Testing a local energy checked on a grid for a quartic potential with a 1/r⁴ core in four dimensions

(a) A particle in four dimensions has H = −∇² + V with V = r⁴/2 + 1/r⁴ (ħ²/2m = 1). E₀ is its lowest energy with angular momentum ℓ = 1. Writing ψ = rYf(r), with Y a spherical harmonic, makes f a radial function in 6 dimensions, with ∇²f = f″ + 5f′/r and weight r⁵. Let C be the least value of Hξ/ξ at r = 1, 2 and 3, where ξ > 0 stands for f and has −ξ′/ξ = 3r/2. Prove or refute the claim E₀ ≥ C.
(b) As in (a), with V = 4r⁴ + 1/r⁴ and −ξ′/ξ = 6r − 4.
(c) As in (a), with V = 9r⁴ + 1/r⁴ and −ξ′/ξ = 10r − 8.

Bounds are rounded outwards (lower ones down, upper ones up), and in the proof C is rounded towards E₀. Gaps and percentages come from the rounded numbers as printed.

(a) The local energy is r⁴/2 + 1/r⁴ + 9 − 9r²/4, with the values
  r = 1: 1/2 − 9/4 + 9 + 1 = 33/4
  r = 2: 8 − 9 + 9 + 1/16 = 129/16
  r = 3: 81/2 − 81/4 + 9 + 1/81 = 9481/324
so C = 129/16 > 8.062. But at r = 3/2 it is 81/32 − 81/16 + 9 + 16/81 = 17279/2592, which is lower, so Barta's inequality with ξ does not give C.

Take f = φ = r e^(−r²), so that f′/φ = 1/r − 2r. Averaging over the normalized φ², ⟨rⁿ⁺²⟩/⟨rⁿ⟩ = (n + 8)/4, so ⟨1/r⁴⟩ = 2/3, ⟨1/r²⟩ = 2/3, ⟨r²⟩ = 2 and ⟨r⁴⟩ = 5. Then
  kinetic = ⟨4r² − 4 + 1/r²⟩ = 8 − 4 + 2/3 = 14/3
  potential = ⟨r⁴/2 + 1/r⁴⟩ = 5/2 + 2/3 = 19/6
and E₀ ≤ 14/3 + 19/6 = 47/6 < 7.834. That is less than C, so the claim is false.

A valid lower bound. For real W(r), integrating ‖f′ + Wf‖² by parts gives H = A†A + U, with A = d/dr + W and U = V + div W − W², where div W = W′ + 5W/r (it is enough to treat f that vanish near r = 0). As A†A ≥ 0, E₀ ≥ inf U, and a number lies under U if the difference can be written with no negative term. With W = ar, U = r⁴/2 − a²r² + 6a + 1/r⁴, and inf U is largest near a = 1.40. For W = 3r/2,
  div W = 9 and W² = 9r²/4
  U = r⁴/2 − 9r²/4 + 9 + 1/r⁴
  r⁴(U − 53/8) = r⁸/2 − 9r⁶/4 + 19r⁴/8 + 1 = (r² − 19/8)²(r⁴/2 + r²/8 + 19/128) + 1333/8192 ≥ 0
so E₀ ≥ 53/8 = 6.625.

So 6.625 ≤ E₀ ≤ 7.834, a gap of 19% of the height above the bottom of the well (6.37). Numerically (uncertified) E₀ ≈ 7.7874. On the same scale the lower bound misses it by 18%, and the upper by 0.73%. C = 8.0625 lies above the numerical E₀ by 4.3% of that scale.

(b) The local energy is 4r⁴ + 1/r⁴ + (36 − 20/r) − (36r² − 48r + 16) = 4r⁴ − 36r² + 48r + 20 − 20/r + 1/r⁴, with the values
  r = 1: 4 − 36 + 48 + 20 − 20 + 1 = 17
  r = 2: 64 − 144 + 96 + 20 − 10 + 1/16 = 417/16
  r = 3: 324 − 324 + 144 + 20 − 20/3 + 1/81 = 12745/81
so C = 17. But at r = 1/2 it is 1/4 − 9 + 24 + 20 − 40 + 16 = 45/4, which is lower, so Barta's inequality with ξ does not give C.

Take f = φ = r^(3/2) e^(−2r²), so that f′/φ = 3/(2r) − 4r. Averaging over the normalized φ², ⟨rⁿ⁺²⟩/⟨rⁿ⟩ = (n + 9)/8, so ⟨1/r⁴⟩ = 64/35, ⟨1/r²⟩ = 8/7, ⟨r²⟩ = 9/8 and ⟨r⁴⟩ = 99/64. Then
  kinetic = ⟨16r² − 12 + 9/(4r²)⟩ = 18 − 12 + 18/7 = 60/7
  potential = ⟨4r⁴ + 1/r⁴⟩ = 99/16 + 64/35 = 4489/560
and E₀ ≤ 60/7 + 4489/560 = 1327/80 < 16.588. That is less than C, so the claim is false.

A valid lower bound. With W = ar, U = 4r⁴ − a²r² + 6a + 1/r⁴, and inf U is largest near a = 2.72. For W = 3r,
  div W = 18 and W² = 9r²
  U = 4r⁴ − 9r² + 18 + 1/r⁴
  r⁴(U − 109/8) = 4r⁸ − 9r⁶ + 35r⁴/8 + 1 = (r² − 5/4)²(4r⁴ + r² + 5/8) + 3/128 ≥ 0
so E₀ ≥ 109/8 = 13.625.

So 13.625 ≤ E₀ ≤ 16.588, a gap of 24% of the height above the bottom of the well (12.6). Numerically (uncertified) E₀ ≈ 16.5630. On the same scale the lower bound misses it by 23%, and the upper by 0.20%. C = 17 lies above the numerical E₀ by 3.5% of that scale.

(c) The local energy is 9r⁴ + 1/r⁴ + (60 − 40/r) − (100r² − 160r + 64) = 9r⁴ − 100r² + 160r − 4 − 40/r + 1/r⁴, with the values
  r = 1: 9 − 100 + 160 − 4 − 40 + 1 = 26
  r = 2: 144 − 400 + 320 − 4 − 20 + 1/16 = 641/16
  r = 3: 729 − 900 + 480 − 4 − 40/3 + 1/81 = 23626/81
so C = 26. But at r = 1/2 it is 9/16 − 25 + 80 − 4 − 80 + 16 = −199/16, which is lower, so Barta's inequality with ξ does not give C.

Take f = φ = r² e^(−3r²), so that f′/φ = 2/r − 6r. Averaging over the normalized φ², ⟨rⁿ⁺²⟩/⟨rⁿ⟩ = (n + 10)/12, so ⟨1/r⁴⟩ = 3, ⟨1/r²⟩ = 3/2, ⟨r²⟩ = 5/6 and ⟨r⁴⟩ = 5/6. Then
  kinetic = ⟨36r² − 24 + 4/r²⟩ = 30 − 24 + 6 = 12
  potential = ⟨9r⁴ + 1/r⁴⟩ = 15/2 + 3 = 21/2
and E₀ ≤ 12 + 21/2 = 45/2 = 22.5. That is less than C, so the claim is false.

A valid lower bound. With W = ar², U = (9 − a²)r⁴ + 7ar + 1/r⁴, and inf U is largest near a = 3.00. For W = 3r²,
  div W = 21r and W² = 9r⁴
  U = 21r + 1/r⁴
  r⁴(U − 147/8) = 21r⁵ − 147r⁴/8 + 1 = (r − 7/10)²(21r³ + 441r²/40 + 1029r/200 + 7203/4000) + 47053/400000 ≥ 0
so E₀ ≥ 147/8 > 18.3.

So 18.3 ≤ E₀ ≤ 22.5, a gap of 26% of the height above the bottom of the well (16.4). Numerically (uncertified) E₀ ≈ 22.39. On the same scale the lower bound misses it by 25%, and the upper by 0.67%. C = 26 lies above the numerical E₀ by 22% of that scale.